An exotic atom with four K⁻, one π⁻ and one μ⁻ around a charge 6

Four K⁻, one π⁻ and one μ⁻, with masses rounded to 14/3, 4/3 and 1, move in the continuum around a fixed point charge, with Coulomb forces alone: H = Σ (pᵢ²/(2mᵢ) − 6/rᵢ) + Σ 1/rᵢⱼ. The K⁻ are bosons. Bound the lowest energy E.

Final and intermediate bounds are rounded outwards (lower ones down, upper ones up). Gaps come from the printed bounds.

1. No repulsion. The 1s orbitals have exponents 28, 8 and 6 and energies −84, −24 and −18, so E ≥ −4·84 − 24 − 18 = −378.

2. Pair projections. By Cauchy–Schwarz, 1/rᵢⱼ is at least 1/⟨rᵢⱼ⟩ times the projector on both being in 1s. For 1s exponents a and b, ⟨r⟩ = 3/(2a) + 3/(2b) − (3a² + 7ab + 3b²)/(2(a + b)³). With lengths in units of 1/6:
K⁻K⁻: ⟨r⟩ = 35/(16·(14/3)) ≤ 0.4688, and 6/0.4688 ≥ 12.79
K⁻π⁻: ⟨r⟩ = 3/(28/3) + 3/(8/3) − (3·(14/3)² + 7·(14/3)·(4/3) + 3·(4/3)²)/(2·6³) ≤ 1.183, and 6/1.183 ≥ 5.07
K⁻μ⁻: ⟨r⟩ = 3/(28/3) + 3/2 − (3·(14/3)² + 7·(14/3) + 3·1²)/(2·(17/3)³) ≤ 1.544, and 6/1.544 ≥ 3.88
π⁻μ⁻: ⟨r⟩ = 3/(8/3) + 3/2 − (3·(4/3)² + 7·(4/3) + 3·1²)/(2·(7/3)³) ≤ 1.930, and 6/1.930 ≥ 3.10
Leaving 1s costs at least 63 for K⁻, 18 for π⁻ and 13.5 for μ⁻. The projectors commute, so it's enough to list the extra energy by how many of each species stay in 1s:
(4, 1, 1): 6·12.79 + 4·5.07 + 4·3.88 + 3.10 = 115.64
(4, 1, 0): 13.5 + 6·12.79 + 4·5.07 = 110.52
(4, 0, 1): 18 + 6·12.79 + 4·3.88 = 110.26
(4, 0, 0): 18 + 13.5 + 6·12.79 = 108.24
(3, 1, 1): 63 + 3·12.79 + 3·5.07 + 3·3.88 + 3.10 = 131.32
(3, 1, 0): 63 + 13.5 + 3·12.79 + 3·5.07 = 130.08
(3, 0, 1): 63 + 18 + 3·12.79 + 3·3.88 = 131.01
(3, 0, 0): 63 + 18 + 13.5 + 3·12.79 = 132.87
In all other cases the excitations alone cost more than the first row. The least is at (4, 0, 0), so E ≥ −378 + 108.24 ≥ −269.8.

3. A trial state. The orbital e^(−ar) has ⟨p²⟩ = a² and ⟨1/r⟩ = a, and repels e^(−br) by ab(a² + 3ab + b²)/(a + b)³. Use e^(−24r) for K⁻, e^(−3r) for π⁻ and e^(−r) for μ⁻.
K⁻: 24²/(28/3) − 6·24 ≤ −82.2
π⁻: 3²/(8/3) − 6·3 ≤ −14.6
μ⁻: 1²/2 − 6 = −5.5
K⁻K⁻: ⟨1/r⟩ = 5·24/8 = 15
K⁻π⁻: ⟨1/r⟩ = 24·3·(24² + 3·24·3 + 3²)/27³ ≤ 2.94
K⁻μ⁻: ⟨1/r⟩ = 24·(24² + 3·24 + 1²)/25³ ≤ 1.00
π⁻μ⁻: ⟨1/r⟩ = 3·(3² + 3·3 + 1²)/4³ ≤ 0.90
E ≤ −4·82.2 − 14.6 − 5.5 + 6·15 + 4·2.94 + 4 + 0.90 ≤ −242.2.

Result: −269.8 ≤ E ≤ −242.2. The gap is 20.3% of the trial energy's rise above step 1, 135.8. The trial orbitals correspond to charges of about 5.14 for K⁻, 2.25 for π⁻ and 1.00 for μ⁻. Step 2 is limited by the escape of one π⁻ and one μ⁻ from 1s, which saves 7.4 against (4, 1, 1).

Second case. Four K⁻, one π⁻ and one μ⁻, with masses rounded to 14/3, 4/3 and 1, move in the continuum around a fixed point charge, with Coulomb forces alone: H = Σ (pᵢ²/(2mᵢ) − 8/rᵢ) + Σ 1/rᵢⱼ.

1. No repulsion. The 1s orbitals have exponents 112/3, 32/3 and 8 and energies −448/3, −128/3 and −32, so E ≥ −4·(448/3) − 128/3 − 32 = −672.

2. Pair projections. With lengths in units of 1/8:
K⁻K⁻: ⟨r⟩ = 35/(16·(14/3)) ≤ 0.4688, and 8/0.4688 ≥ 17.06
K⁻π⁻: ⟨r⟩ = 3/(28/3) + 3/(8/3) − (3·(14/3)² + 7·(14/3)·(4/3) + 3·(4/3)²)/(2·6³) ≤ 1.183, and 8/1.183 ≥ 6.76
K⁻μ⁻: ⟨r⟩ = 3/(28/3) + 3/2 − (3·(14/3)² + 7·(14/3) + 3·1²)/(2·(17/3)³) ≤ 1.544, and 8/1.544 ≥ 5.18
π⁻μ⁻: ⟨r⟩ = 3/(8/3) + 3/2 − (3·(4/3)² + 7·(4/3) + 3·1²)/(2·(7/3)³) ≤ 1.930, and 8/1.930 ≥ 4.14
Leaving 1s costs at least 112 for K⁻, 32 for π⁻ and 24 for μ⁻.
(4, 1, 1): 6·17.06 + 4·6.76 + 4·5.18 + 4.14 = 154.26
(4, 1, 0): 24 + 6·17.06 + 4·6.76 = 153.4
(4, 0, 1): 32 + 6·17.06 + 4·5.18 = 155.08
(4, 0, 0): 32 + 24 + 6·17.06 = 158.36
(3, 1, 1): 112 + 3·17.06 + 3·6.76 + 3·5.18 + 4.14 = 203.14
(3, 1, 0): 112 + 24 + 3·17.06 + 3·6.76 = 207.46
(3, 0, 1): 112 + 32 + 3·17.06 + 3·5.18 = 210.72
In all other cases the excitations alone cost more than the first row. The least is at (4, 1, 0), so E ≥ −672 + 153.4 = −518.6.

3. A trial state. Use e^(−33r) for K⁻, e^(−6r) for π⁻ and e^(−4r) for μ⁻.
K⁻: 33²/(28/3) − 8·33 ≤ −147.3
π⁻: 6²/(8/3) − 8·6 = −34.5
μ⁻: 4²/2 − 8·4 = −24
K⁻K⁻: ⟨1/r⟩ = 5·33/8 ≤ 20.63
K⁻π⁻: ⟨1/r⟩ = 33·6·(33² + 3·33·6 + 6²)/39³ ≤ 5.74
K⁻μ⁻: ⟨1/r⟩ = 33·4·(33² + 3·33·4 + 4²)/37³ ≤ 3.92
π⁻μ⁻: ⟨1/r⟩ = 6·4·(6² + 3·6·4 + 4²)/10³ ≤ 2.98
E ≤ −4·147.3 − 34.5 − 24 + 6·20.63 + 4·5.74 + 4·3.92 + 2.98 = −482.3.

Result: −518.6 ≤ E ≤ −482.3. The gap is 19.1% of the trial energy's rise above step 1, 189.7. The trial orbitals correspond to charges of about 7.07 for K⁻, 4.50 for π⁻ and 4.00 for μ⁻. Step 2 is limited by the escape of one μ⁻ from 1s, which saves 0.86 against (4, 1, 1).

Third case. Four K⁻, one π⁻ and one μ⁻, with masses rounded to 14/3, 4/3 and 1, move in the continuum around a fixed point charge, with Coulomb forces alone: H = Σ (pᵢ²/(2mᵢ) − 30/rᵢ) + Σ 1/rᵢⱼ.

1. No repulsion. The 1s orbitals have exponents 140, 40 and 30 and energies −2100, −600 and −450, so E ≥ −4·2100 − 600 − 450 = −9450.

2. Pair projections. With lengths in units of 1/30:
K⁻K⁻: ⟨r⟩ = 35/(16·(14/3)) ≤ 0.4688, and 30/0.4688 ≥ 63.99
K⁻π⁻: ⟨r⟩ = 3/(28/3) + 3/(8/3) − (3·(14/3)² + 7·(14/3)·(4/3) + 3·(4/3)²)/(2·6³) ≤ 1.183, and 30/1.183 ≥ 25.35
K⁻μ⁻: ⟨r⟩ = 3/(28/3) + 3/2 − (3·(14/3)² + 7·(14/3) + 3·1²)/(2·(17/3)³) ≤ 1.544, and 30/1.544 ≥ 19.43
π⁻μ⁻: ⟨r⟩ = 3/(8/3) + 3/2 − (3·(4/3)² + 7·(4/3) + 3·1²)/(2·(7/3)³) ≤ 1.930, and 30/1.930 ≥ 15.54
Leaving 1s costs at least 1575 for K⁻, 450 for π⁻ and 337.5 for μ⁻.
(4, 1, 1): 6·63.99 + 4·25.35 + 4·19.43 + 15.54 = 578.6
(4, 1, 0): 337.5 + 6·63.99 + 4·25.35 = 822.84
(4, 0, 1): 450 + 6·63.99 + 4·19.43 = 911.66
(3, 1, 1): 1575 + 3·63.99 + 3·25.35 + 3·19.43 + 15.54 = 1916.85
In all other cases the excitations alone cost more than the first row. The least is at (4, 1, 1), so E ≥ −9450 + 578.6 = −8871.4.

3. A trial state. Use e^(−135r) for K⁻, e^(−35r) for π⁻ and e^(−26r) for μ⁻.
K⁻: 135²/(28/3) − 30·135 ≤ −2097.3
π⁻: 35²/(8/3) − 30·35 ≤ −590.6
μ⁻: 26²/2 − 30·26 = −442
K⁻K⁻: ⟨1/r⟩ = 5·135/8 ≤ 84.38
K⁻π⁻: ⟨1/r⟩ = 135·35·(135² + 3·135·35 + 35²)/170³ ≤ 32.34
K⁻μ⁻: ⟨1/r⟩ = 135·26·(135² + 3·135·26 + 26²)/161³ ≤ 24.76
π⁻μ⁻: ⟨1/r⟩ = 35·26·(35² + 3·35·26 + 26²)/61³ ≤ 18.57
E ≤ −4·2097.3 − 590.6 − 442 + 6·84.38 + 4·32.34 + 4·24.76 + 18.57 ≤ −8668.5.

Result: −8871.4 ≤ E ≤ −8668.5. The gap is 26.0% of the trial energy's rise above step 1, 781.5. The trial orbitals correspond to charges of about 28.9 for K⁻, 26.3 for π⁻ and 26.0 for μ⁻.